Raising a 2-RDM bound without knowing the answer: 9 electrons in 7 orbitals of Fe(CO)Cl₂⁻ with its Fe–C bond stretched to 2.50 Å

Fe(CO)Cl₂⁻, trigonal planar at the metal, with its Fe–C bond stretched from 1.84 to 2.50 Å. It lies in the yz plane. Bond lengths in Å: C–O 1.15. We keep 9 electrons in 7 atom-centred combinations of ROHF/def2-SVP orbitals of the quartet, and freeze the other 66. They are 1 = py(C), 2 = py(O), 3 = d(Fe), 4 = dyz(Fe), 5 = dxz(Fe), 6 = dxy(Fe), 7 = d′(Fe).

H = Σ h_pq E_pq + ½ Σ (pq|rs)(E_pq E_rs − δ_qr E_ps), where E_pq = a_p†a_q + b_p†b_q, and a and b annihilate up and down electrons. Our bounds are for this finite model, defined by these rounded integrals, with h_pq = h_qp, (pq|rs) = (qp|rs) = (rs|pq) and all others zero. All energies are in millihartree.
h11 = −2123, h22 = −2183, h33 = −4955, h44 = −5016, h55 = −5173, h66 = −5187, h77 = −5151, h12 = −160, h14 = 31, h24 = −27, h37 = 58
(11|11) = 634, (11|22) = 388, (11|33) = 203, (11|44) = 215, (11|55) = 211, (11|66) = 204, (11|77) = 210, (22|22) = 831, (22|33) = 143, (22|44) = 149, (22|55) = 147, (22|66) = 143, (22|77) = 146, (33|33) = 795, (33|44) = 730, (33|55) = 787, (33|66) = 792, (33|77) = 757, (44|44) = 810, (44|55) = 776, (44|66) = 781, (44|77) = 804, (55|55) = 871, (55|66) = 811, (55|77) = 806, (66|66) = 885, (66|77) = 810, (77|77) = 871
(12|12) = 7, (14|14) = 1, (17|17) = 1, (34|34) = 32, (35|35) = 23, (36|36) = 23, (37|37) = 35, (45|45) = 31, (46|46) = 32, (47|47) = 17, (56|56) = 34, (57|57) = 33, (67|67) = 34
(11|12) = 1, (11|14) = −13, (11|24) = −1, (11|37) = −3, (22|12) = −9, (22|14) = −8, (22|24) = 4, (22|37) = −1, (33|12) = −4, (33|14) = −9, (33|24) = 6, (33|37) = −9, (44|12) = −4, (44|14) = −10, (44|24) = 7, (44|37) = −9, (55|12) = −4, (55|14) = −9, (55|24) = 6, (55|37) = −26, (66|12) = −4, (66|14) = −10, (66|24) = 6, (66|37) = 7, (77|12) = −4, (77|14) = −10, (77|24) = 7, (77|37) = −11
(13|34) = −1, (15|45) = −1, (16|46) = −1, (34|47) = −1, (34|56) = −16, (35|46) = 9, (35|57) = 9, (36|45) = 9, (36|67) = −9, (45|67) = −15, (46|57) = 14, (47|56) = 1

We want a good lower bound on the energy E of the lowest quartet, and will compare with a trial state only at the end. The variational 2-RDM (two-electron reduced density matrix) lower bound, or bootstrap, is a semidefinite program. Its unknowns are the one- and two-body moments (expectation values), and it minimizes ⟨H⟩ under conditions that the true state meets. The moments that it finds, the minimizer, need not be those of any state. They can be taken real, and averaged over spin rotations and the changes of orbitals' signs that leave H unchanged. For an open shell, averaging over rotations makes the program smaller but the bound weaker. We start with the sum rules ⟨N⟩ = 9, ⟨E_pq N⟩ = 9⟨E_pq⟩ and ⟨S²⟩ = 15/4, and with ⟨O†O⟩ ≥ 0 for every O that removes two electrons (the P condition), adds two (Q) or moves one (G). At each step we try further conditions, going on to larger ones, up to a limit, if none gains much. We shortlist them by their results, and from that list keep the cheapest that gains at least half as much as the best.

For orbital 1, say, α1 = a1†a1, β1 = b1†b1, α1′ = 1 − α1, n1 = E11, q1 = n1 − 1, S1 is its spin, and s1 projects on single occupation. Numbers are computed in floating point unless they are called proved. Proved bounds are rounded outwards. Unproved energies and gains can be off by 1 in their last digit, as we round them so that they add up. Working uses the printed numbers, an expectation value given without working uses the unrounded moments, and a 0 may be a small number rounded.

Step 1. P, Q and G give −21236.337. We show a few of the moments, rounded, in units of 10⁻⁴.
moment | meaning | minimizer
q4 | excess electrons in dyz(Fe) | 5588
q2 | excess electrons in py(O) | 4895
q3 | excess electrons in d(Fe) | 4579
q1q2 | excess electrons in py(C) times excess electrons in py(O) | −4045
q3q4 | excess electrons in d(Fe) times excess electrons in dyz(Fe) | 3387
q2q4 | excess electrons in py(O) times excess electrons in dyz(Fe) | 3184
S1·S2 | spin correlation of py(C) and py(O) | −2797
S1·S4 | spin correlation of py(C) and dyz(Fe) | −1693
S6·S7 | spin correlation of dxy(Fe) and d′(Fe) | 1539
E21 | an electron from py(C) to py(O) | 7073
E41 | an electron from py(C) to dyz(Fe) | 3278
E42 | an electron from py(O) to dyz(Fe) | −1869

Erdahl's T1 condition is ⟨O†O + OO†⟩ ≥ 0 for any sum O of products of three annihilators. The three-body terms cancel. T2 is like T1, but for products of a creator followed by two annihilators. The negative eigenvalues of the whole T1 matrix, over spin orbitals, add up to −3645 in those units, with most weight on products of the orbitals 134 (16%), 112 (12%), 145 (9%) and 124 (8%). Those of T2 add up to −23185, led by 4†12 (7%), 3†14 (2%), 1†14 (2%) and 2†44 (2%).

To find the numbered tests, we scan thousands of simple inequalities at the minimizer, and pick a few that it breaks, favouring short ones with a large estimated gain.

(1) An odd number of electrons in py(C), py(O) and dyz(Fe) leaves a net spin. With Y = q1 + q2 − q4 and T = S1 + S2 + S4, Y + 2Tz is odd, so its square is at least 1, and averaging over rotations gives 3Y² + 4T² ≥ 3.
⟨Y²⟩ = ⟨3 − s1 − s2 − s4 + 2 q1q2 − 2 q1q4 − 2 q2q4⟩ = 30000 − 5947 − 4802 − 4404 + 2(−4045) − 2(−2856) − 2(3184) = 6101
⟨T²⟩ = ⟨¾ s1 + ¾ s2 + ¾ s4 + 2 S1·S2 + 2 S1·S4 + 2 S2·S4⟩ = ¾(5947) + ¾(4802) + ¾(4404) + 2(−2797) + 2(−1693) + 2(−409) ≈ 1567
⟨3Y² + 4T² − 3⟩ = 3(6101) + 4(1567) − 30000 = −5429, which is impossible.

(2) X = q1 + q2, the electrons in py(C) and py(O) less 2, takes integer values, so X² ≥ X.
⟨X⟩ = ⟨q1 + q2⟩ = −2671 + 4895 = 2224
⟨X²⟩ = ⟨2 − s1 − s2 + 2 q1q2⟩ = 20000 − 5947 − 4802 + 2(−4045) = 1161
⟨½X(X − 1)⟩ = ½(1161) − ½(2224) = −531.5, which is impossible.

T2′ extends T2 by letting each of its two squares add its own single annihilators, on any of the same orbitals, to O. Braces limit O to some orbitals. Three sets in braces give the orbitals for each of O's three factors. Doublet or quartet limits O to that spin. We can ask that a few orbitals have a positive reduced density matrix, with only the electron numbers and spins that the other orbitals can complete. Its higher moments are new unknowns, shared with any other condition on those orbitals.
A condition's cost is its number of Lagrange multipliers: one for an equation or inequality, and r(r + 1)/2 for each spin block with r rows, which makes 3724 for P, Q and G. Its least eigenvalue is that of its matrix at the current minimizer, in the moments' units, with a row for each distinct product of operators. Its gain is the rise in the bound when we add it and solve again. A density matrix has a row for each allowed state. Higher moments are chosen to make the least eigenvalue as large as possible, even where kept conditions share them.
To search for good orbitals for a type of condition, we estimate the gains of many choices, solve with up to three of the most promising, and list the best. Other candidates may just take the orbitals of a numbered test. In all we solve with 11 conditions, and list 9.
condition | cost | least eigenvalue | gain
(2) alone | 1 | – | 7.913
T1 on {1}{2}{1,2,4} | 11 | −292 | 8.534
(2) for every choice of orbitals | 21 | – | 8.749
T2 on {1,2}†{4}{1,4} | 24 | −331 | 0.988
doublet T1 on {1,2,4} | 36 | −293 | 9.209
density matrix of {1,2,4} | 77 | −45 | 9.752
(1) for every choice of orbitals | 105 | – | 0.847
T2′ on {1,2,4}†{1,2}{1,2} | 177 | −232 | 2.050
doublet T2 on {3,4,7}†{3,4}{5,6} | 300 | −311 | 0.594
We keep (2) alone, and the bound rises to −21228.424.

Step 2. The unit is now 10⁻³. From here on we mostly pick moments that have changed a lot, or that a test below depends on.
moment | meaning | last minimizer | minimizer
q1 | excess electrons in py(C) | −267 | −401
q1q2 | excess electrons in py(C) times excess electrons in py(O) | −405 | −468
S1·S2 | spin correlation of py(C) and py(O) | −280 | −340
S1·S4 | spin correlation of py(C) and dyz(Fe) | −169 | −41
E21 | an electron from py(C) to py(O) | 707 | 815

The negative eigenvalues of T1 add up to −183, led by 124 (34%), 123 (25%), 144 (7%) and 134 (5%). Those of T2 add up to −1108, led by 6†12 (5%), 7†12 (5%), 3†47 (4%) and 4†36 (4%).

(3) X = q1 + q2 + q4, the electrons in py(C), py(O) and dyz(Fe) less 3, takes integer values, so X² ≥ X.
⟨X⟩ = ⟨q1 + q2 + q4⟩ = −401 + 479 + 644 = 722
⟨X²⟩ = ⟨3 − s1 − s2 − s4 + 2 q1q2 + 2 q1q4 + 2 q2q4⟩ = 3000 − 512 − 475 − 346 + 2(−468) + 2(−329) + 2(284) = 641
⟨½X(X − 1)⟩ = ½(641) − ½(722) = −40.5, which is impossible.

(4) This tests the amplitude for moving an electron from py(C) to dyz(Fe) with the T2 operators u = a7†a1a2, v = a7†a2a4 and w = b7†a2b4, writing (u,v) for ⟨u†v + vu†⟩.
(u,u) = ⟨α1α2α7′ + α1′α2′α7⟩ = ⟨¼ + ¼ q1q2 − ¼ q1q7 − ¼ q2q7 + ⅓ S1·S2 − ⅓ S1·S7 − ⅓ S2·S7⟩ = 250 + ¼(−468) − ¼(−38) − ¼(66) + ⅓(−340) − ⅓(−8) − ⅓(−1) ≈ 15.7
(v,v) = ⟨α2α4α7′ + α2′α4′α7⟩ = ⟨¼ + ¼ q2q4 − ¼ q2q7 − ¼ q4q7 + ⅓ S2·S4 − ⅓ S2·S7 − ⅓ S4·S7⟩ = 250 + ¼(284) − ¼(66) − ¼(−48) + ⅓(−9) − ⅓(−1) − ⅓(36) ≈ 302
(w,w) = ⟨α2β4β7′ + α2′β4′β7⟩ = ⟨¼ + ¼ q2q4 − ¼ q2q7 − ¼ q4q7 − ⅓ S2·S4 + ⅓ S2·S7 − ⅓ S4·S7⟩ = 250 + ¼(284) − ¼(66) − ¼(−48) − ⅓(−9) + ⅓(−1) − ⅓(36) ≈ 307
(u,v) = ⟨−a4†a1α2 + a4†a1α7⟩ = ⟨−⅙ E41q2 + ⅙ E41q7 + ⅙ E21E42 − ⅙ E71E47⟩ = −⅙(204) + ⅙(−8) + ⅙(−382) − ⅙(−92) ≈ −84
(u,w) = ⟨−a7†b4†b7a1⟩ = ⟨−⅙ E41 − ⅙ E41q7 − ⅓ E71E47⟩ = −⅙(293) − ⅙(−8) − ⅓(−92) ≈ −16.8
(v,w) = ⟨a4†b7†b4a7⟩ = ⟨−⅔ S4·S7⟩ = −⅔(36) = −24
For O = 15u + 4v + w, (O,O) = 225(15.7) + 16(302) + 307 + 120(−84) + 30(−16.8) + 8(−24) = −2104.5, which is impossible.

We solve with 30 conditions, and list 12. From a long list like this one we also drop some at random, but never the best of all.
condition | cost | least eigenvalue | gain
(4) alone | 1 | – | 0.397
(3) alone | 1 | – | 1.265
(4) with any coefficients | 6 | −8.6 | 0.402
T1 on {2}{4}{1,4} | 7 | −14 | 1.214
(3) for every choice of orbitals | 35 | – | 1.265
density matrix of {1,2,4} | 77 | −2.2 | 1.839
T2 on {5,6,7}†{1,2}{1,2,4} | 345 | −16 | 2.375
density matrix of {3,5,6,7} | 437 | −1.6 | 4.513
T2′ on {3,4,7}†{3,4}{5,6} | 673 | −31 | 0.862
T1 on {1,2,3,4,7} | 875 | −15 | 2.155
T1 on {1,2,3,4,5,7} | 2695 | −15 | 2.204
T2 on {3,4,5,7}†{3,4,6}{3,4,5,7} | 3906 | −52 | 3.485
We keep T2 on {5,6,7}†{1,2}{1,2,4}, and the bound rises to −21226.049.

Step 3. The unit is now 10⁻⁴.
moment | meaning | last minimizer | minimizer
q4 | excess electrons in dyz(Fe) | 6445 | 6685
s4 | dyz(Fe) singly occupied | 3457 | 3120
q4q7 | excess electrons in dyz(Fe) times excess electrons in d′(Fe) | −481 | −509
S2·S3 | spin correlation of py(O) and d(Fe) | −10 | 39
E21 | an electron from py(C) to py(O) | 8152 | 8183

The negative eigenvalues of T2 add up to −9475, led by 3†47 (4%), 7†36 (4%), 4†36 (3%) and 7†35 (3%).

(5) X = q4 + q7, the electrons in dyz(Fe) and d′(Fe) less 2, takes integer values, so X² ≥ X.
⟨X⟩ = ⟨q4 + q7⟩ = 6685 + 1285 = 7970
⟨X²⟩ = ⟨2 − s4 − s7 + 2 q4q7⟩ = 20000 − 3120 − 8708 + 2(−509) = 7154
⟨½X(X − 1)⟩ = ½(7154) − ½(7970) = −408, which is impossible.

We solve with 7 conditions, and list 5.
condition | cost | least eigenvalue | gain
(5) alone | 1 | – | 0.799
density matrix of {4,7} | 14 | −82 | 0.799
T2′ on {3,4,5,6,7}†{3,5,7}{3,5,6,7} | 4120 | −457 | 2.839
T2 on {3,4,5,6,7}†{3,4,5}{3,4,6,7} | 6085 | −588 | 2.875
doublet T2 on {3,4,5,6,7}†{3,4,5,7}{3,5,6,7} | 6670 | −803 | 3.223
We keep T2′ on {3,4,5,6,7}†{3,5,7}{3,5,6,7}, and the bound rises to −21223.210.

Step 4.
moment | meaning | last minimizer | minimizer
q3 | excess electrons in d(Fe) | 5765 | 8297
s3 | d(Fe) singly occupied | 4231 | 1703
q2q3 | excess electrons in py(O) times excess electrons in d(Fe) | 2796 | 4061
q3q4 | excess electrons in d(Fe) times excess electrons in dyz(Fe) | 4759 | 7592
E41 | an electron from py(C) to dyz(Fe) | 2920 | 3287

The negative eigenvalues of T1 add up to −532, led by 144 (21%), 123 (17%), 134 (9%) and 124 (9%). Those of T2 add up to −4616, led by 4†12 (4%), 1†12 (4%), 3†12 (4%) and 2†12 (3%).

(6) This tests the amplitude for moving an electron from py(C) to dyz(Fe) with the T2 operators u = a3†a1a2, v = a3†a2a4, w = b3†a2b4 and x = b3†a1b2.
(u,u) = ⟨α1α2α3′ + α1′α2′α3⟩ = ⟨¼ + ¼ q1q2 − ¼ q1q3 − ¼ q2q3 + ⅓ S1·S2 − ⅓ S1·S3 − ⅓ S2·S3⟩ = 73
(v,v) = ⟨α2α3′α4 + α2′α3α4′⟩ = ⟨¼ − ¼ q2q3 + ¼ q2q4 − ¼ q3q4 − ⅓ S2·S3 + ⅓ S2·S4 − ⅓ S3·S4⟩ = 535
(w,w) = ⟨α2β3′β4 + α2′β3β4′⟩ = ⟨¼ − ¼ q2q3 + ¼ q2q4 − ¼ q3q4 + ⅓ S2·S3 − ⅓ S2·S4 − ⅓ S3·S4⟩ = 650
(x,x) = ⟨α1β2β3′ + α1′β2′β3⟩ = ⟨¼ + ¼ q1q2 − ¼ q1q3 − ¼ q2q3 − ⅓ S1·S2 + ⅓ S1·S3 − ⅓ S2·S3⟩ = 2290
(u,v) = ⟨−a4†a1α2 + a4†a1α3⟩ = ⟨−⅙ E41q2 + ⅙ E41q3 + ⅙ E21E42 − ⅙ E31E43⟩ = −256
(u,w) = ⟨−a3†b4†b3a1⟩ = ⟨−⅙ E41 − ⅙ E41q3 − ⅓ E31E43⟩ = −58
(u,x) = ⟨a2†b3†b2a3⟩ = ⟨−⅔ S2·S3⟩ = −23
(v,w) = ⟨a3†b4†b3a4⟩ = ⟨−⅔ S3·S4⟩ = −86
(v,x) = 0
(w,x) = ⟨a2†b4†b2a1⟩ = ⟨⅙ E41 + ⅙ E41q2 + ⅓ E21E42⟩ = −497
For O = 16u + 7v + 3w + x, (O,O) = 256(73) + 49(535) + 9(650) + 2290 + 224(−256) + 96(−58) + 32(−23) + 42(−86) + 14(0) + 6(−497) = −17199, which is impossible.

We solve with 11 conditions, and list 8.
condition | cost | least eigenvalue | gain
T2 on {3}†{2}{1,4} | 13 | −86 | 0.159
doublet T2 on {1,2,3,4,7}†{1,2,4}{1,2,3,4,7} | 5565 | −188 | 0.698
doublet T2 on {3,4,5,6,7}†{3,4,5,7}{3,5,6,7} | 6670 | −52 | 0.384
all of T1 | 6958 | −94 | 0.499
T2′ on {1,2,3,4,7}†{1,2,4}{1,2,3,4,7} | 7705 | −264 | 0.808
T2 on {1,2,3,4,5}†{1,2,3,4}{1,2,4,5} | 7945 | −184 | 0.650
doublet T2 on {1,2,3,4,5,7}†{1,2,4}{1,2,3,4,5,7} | 13203 | −192 | 0.749
T2′ on {1,2,3,4,5,6,7}†{1,4,5,6}{1,2,3,4,5,7} | 49329 | −262 | 1.634
We keep T2′ on {1,2,3,4,5,6,7}†{1,4,5,6}{1,2,3,4,5,7}, and the bound rises to −21221.576.

We stop here, as the conditions have grown too costly.

How much is still missing? The bound has risen by 14.761, while the sum of T2's negative eigenvalues, in units of 10⁻⁴, has gone from −23185 to −12. But that sum can't see what T2 itself misses, so a small one doesn't mean a small gap. To know, we need an upper bound.
A configuration lists the number of electrons in each orbital. The upper bound comes from a trial state, here the lowest quartet eigenvector, at −21221.412. Its main configurations, with their weights rounded down, are 0222111 45.6%, 1122111 44.9%, 1221111 5.0%, 2022111 2.5%, 2121111 1.7%. So the gap was 14.925 and is now 0.164, with 99% of it closed.

These four additions cost 53795. Leaving out each addition in turn would lose 0.689, 0.000, 0.000 and 1.634. So T2′ on {3,4,5,6,7}†{3,5,7}{3,5,6,7}, for one, could now be dropped. For comparison, P, Q and G would leave 5.021 with all of T1 at a cost of 6958, or 0.551 with all of T2′ at a cost of 74781.

For the member of the multiplet with Sz = S, which S₊ annihilates, instead of the average over rotations, P, Q and G alone would cost 10675 and leave an energy gap of 0.864.

For the conditions that we kept, the Lagrange multipliers write H as a constant plus terms with nonnegative expectation values (a sum-of-squares certificate, too long to print). Rounding them and the trial state, checking in exact arithmetic and rounding the result outwards proves −21221.577 ≤ E ≤ −21221.412.
Evaluating the certificate in the trial state shows where the remaining gap is, rounded so as to add up: 0.030 in P, 0.031 in Q, 0.043 in (2) and 0.060 in T2′ on {1,2,3,4,5,6,7}†{1,4,5,6}{1,2,3,4,5,7}. The other conditions have under 0.001 each.